Slowest relaxation of a stirred mixture of 3 species

N particles react by
2A ⇌ A + B, k = 1 forward, 1 back
A + B ⇌ 2B, k = 1 forward, 1 back
2B ⇌ B + C, k = 1 forward, 1 back
2B ⇌ 2C, k = 1 forward, 1 back
at rates k·nn′/N, or k·n(n − 1)/N for like reactants. Bound the master equation's least nonzero decay rate Δ, over all compositions, as N → ∞.

All bounds are rounded outwards (lower ones down, upper ones up). The percentage width comes from the printed bounds.

Write dp/dt = −Hp/N. Detailed balance holds at A:B:C = 1:1:1, so H is similar to a sum of positive terms hᵢⱼ, one for each pair of particles. Two particles: H = [[2,−1,0,0,0], [−2,2,−2,0,0], [0,−1,6,−1,−2], [0,0,−2,1,0], [0,0,−2,0,2]] on AA,AB,BB,BC,CC; and H = 0 on any other pair. So a pair term has norm at most 7.441.

Upper bounds. The fractions obey a′ = −a² + b², b′ = a² − 4b² + bc + 2c², c′ = 3b² − bc − 2c². Near an equilibrium, linear observables are eigenfunctions up to an error of order 1/√N, so each nonzero eigenvalue x of the linearized dynamics is at least Δ. Its matrix is minus the Jacobian. For example, by composition A:B:C,
1:1:1 has [[2,−2,0], [−2,7,−5], [0,−5,5]]/3, x(3x² − 14x + 10) = 0, so Δ ≤ (7 − √19)/3 ≤ 0.88037.

Lower bounds. H² sums products of pair terms that coincide (≥ 0), share one particle (T) or are disjoint (R ≥ 0). If T + tR ≥ κH for n particles and some fixed t, averaging over the n-subsets of N particles gives T + tR(n − 3)/(N − 3) ≥ κH(N − 2)/(n − 2). For large N the left side is at most H², so Δ ≥ κ/(n − 2). For n = 3, κ is the least generalized eigenvalue away from the zero mode. On the class of connected states on which H acts:
AAA,AAB,AAC,ABB,ABC,ACC,BBB,BBC,BCC,CCC: H = [[6,−2,0,0,0,0,0,0,0,0], [−6,6,0,−4,0,0,0,0,0,0], [0,0,2,0,−1,0,0,0,0,0], [0,−4,0,10,−1,−2,−6,0,0,0], [0,0,−2,−2,3,0,0,−2,0,0], [0,0,0,−2,0,2,0,0,0,0], [0,0,0,−2,0,0,18,−2,−2,0], [0,0,0,0,−1,0,−6,8,−2,−6], [0,0,0,0,0,0,−6,−2,4,0], [0,0,0,0,0,0,0,−2,0,6]], T = [[30,−16,0,6,0,0,0,0,0,0], [−48,42,0,−40,2,4,18,0,0,0], [0,0,0,2,−1,0,0,0,0,0], [18,−40,2,74,−6,−8,−120,10,8,0], [0,4,−2,−12,4,0,24,−6,0,0], [0,4,0,−8,0,0,12,0,0,0], [0,6,0,−40,4,4,228,−34,−24,12], [0,0,0,10,−3,0,−102,44,−2,−36], [0,0,0,8,0,0,−72,−2,18,0], [0,0,0,0,0,0,12,−12,0,24]], 22κ⁹ − 722κ⁸ + 8697κ⁷ − 48646κ⁶ + 125405κ⁵ − 96586κ⁴ − 126066κ³ + 165044κ² + 20624κ − 46016 = 0, κ = −0.8763
That proves nothing.

Lower bounds on Δ as n grows. Knabe's version uses only the n-particle gap ε and the pair term's norm, and the other columns are κ/(n − 2):
n | largest matrix | gap ε of H ≥ | Knabe (ε − 7.441)/(n − 2) | t = 0 | t = 1 | t = 100 | seconds
3 | 10 | 1.097 | none | fails (≈ −0.88) | fails (≈ −0.88) | fails (≈ −0.88) | 0.01
4 | 15 | 2.394 | none | fails (≈ −0.22) | 0.508 | 0.858 | 0.02
5 | 21 | 3.305 | none | 0.371 | 0.747 | 0.8769 | 0.02
7 | 36 | 5.079 | none | 0.628 | 0.804 | 0.8786 | 0.03
10 | 66 | 7.728 | 0.0358 | 0.706 | 0.830 | 0.87941 | 0.04
15 | 136 | 12.13 | 0.360 | 0.729 | 0.848 | 0.87981 | 0.08
25 | 351 | 20.94 | 0.586 | 0.743 | 0.861 | 0.88005 | 0.6

So 0.88005 ≤ Δ ≤ 0.88037, a width of 0.036% of the upper bound. A worst state (uncertified) at n = 25, t = 100 has mean composition 35:32:33%, against 33:33:33% (100% in all before rounding) for the best equilibrium above.